A particle in a wavy disc with the harmonics 2 and 6

A hard wall follows (0.8ρ cos t, ρ sin t), with ρ = 1 − 0.2 cos 2t + 0.02 cos 6t. Bound the lowest eigenvalue λ of the continuum −∇² inside.

Bounds, including those on the sums u and v, are rounded outwards (lower ones down, upper ones up). Percentages come from the printed bounds.

The area is 0.81616π, so Faber–Krahn gives λ ≥ 7.085. In polar coordinates, these two sums solve −∇²ψ = k²ψ exactly, for k = 2.87 and 2.94:

u = J₀(2.87r) − 0.88 J₂(2.87r) cos 2θ − 0.1 J₄(2.87r) cos 4θ + 1.4 J₆(2.87r) cos 6θ
v = J₀(2.94r) − 0.9 J₂(2.94r) cos 2θ − 0.16 J₄(2.94r) cos 4θ + 0.71 J₆(2.94r) cos 6θ

Along the part of the wall that symmetry doesn't repeat, with each term rounded to four decimals and left out if that gives zero:

t | r, θ | u on the wall | v on the wall
0° | 0.656, 0.0° | 0.2919 − 0.2868 − 0.0027 + 0.0012 = 0.0036 | 0.2652 − 0.3029 − 0.0048 + 0.0007 = −0.0418
7.5° | 0.660, 9.3° | 0.2853 − 0.2738 − 0.0022 + 0.0007 = 0.0100 | 0.2585 − 0.2892 − 0.0039 + 0.0004 = −0.0342
15° | 0.674, 18.5° | 0.2622 − 0.2373 − 0.0008 − 0.0005 = 0.0236 | 0.2349 − 0.2504 − 0.0014 − 0.0003 = −0.0172
22.5° | 0.703, 27.4° | 0.2140 − 0.1811 + 0.0012 − 0.0017 = 0.0324 | 0.1858 − 0.1909 + 0.0020 − 0.0010 = −0.0041
30° | 0.752, 35.8° | 0.1339 − 0.1072 + 0.0036 − 0.0021 = 0.0282 | 0.1045 − 0.1126 + 0.0062 − 0.0012 = −0.0031
37.5° | 0.821, 43.8° | 0.0247 − 0.0155 + 0.0060 − 0.0005 = 0.0147 | −0.0053 − 0.0163 + 0.0105 − 0.0003 = −0.0114
45° | 0.906, 51.3° | −0.0963 + 0.0886 + 0.0076 + 0.0045 = 0.0044 | −0.1256 + 0.0920 + 0.0131 + 0.0026 = −0.0179
52.5° | 0.992, 58.5° | −0.2042 + 0.1914 + 0.0066 + 0.0119 = 0.0057 | −0.2307 + 0.1971 + 0.0114 + 0.0069 = −0.0153
60° | 1.068, 65.2° | −0.2817 + 0.2776 + 0.0022 + 0.0153 = 0.0134 | −0.3041 + 0.2833 + 0.0039 + 0.0088 = −0.0081
67.5° | 1.125, 71.7° | −0.3273 + 0.3404 − 0.0047 + 0.0080 = 0.0164 | −0.3457 + 0.3448 − 0.0080 + 0.0046 = −0.0043
75° | 1.159, 77.9° | −0.3499 + 0.3822 − 0.0118 − 0.0082 = 0.0123 | −0.3656 + 0.3850 − 0.0202 − 0.0047 = −0.0055
82.5° | 1.175, 84.0° | −0.3594 + 0.4064 − 0.0169 − 0.0238 = 0.0063 | −0.3736 + 0.4083 − 0.0289 − 0.0137 = −0.0079
90° | 1.180, 90.0° | −0.3619 + 0.4145 − 0.0187 − 0.0301 = 0.0038 | −0.3757 + 0.4161 − 0.0320 − 0.0173 = −0.0089

A fine grid with a bound on the second derivative proves u ≥ 0.0035 and v ≤ −0.0018 on the whole wall. As v(0) = 1, a nodal domain of v lies inside, so λ ≤ 2.94² = 8.6436. If u were negative somewhere inside, that nodal domain would have the level 2.87², and so by Faber–Krahn an area of at least 0.7021π. For r ≤ 0.35, |Jₘ(x)| ≤ (x/2)ᵐ/m! gives u ≥ J₀(1.0045) − 0.112 > 0. The remaining area 0.69366π is too small. So u is positive, and by Barta λ ≥ 2.87² = 8.2369. Linear programs for the coefficients, which must leave a margin for the gaps in the grid, give:

highest order | lower | upper | gap/upper | time
0 | 4.1 | 13.5 | 70% | 0.2 s
2 | 8.15 | 8.78 | 7.2% | 0.3 s
4 | 8.23 | 8.63 | 4.6% | 0.4 s
8 | 8.33 | 8.57 | 2.8% | 0.5 s
14 | 8.438 | 8.461 | 0.27% | 0.8 s
22 | 8.443 | 8.457 | 0.17% | 1.0 s
34 | 8.443 | 8.456 | 0.15% | 1.6 s

The best lower bound, 8.443, beats Faber–Krahn by 19%.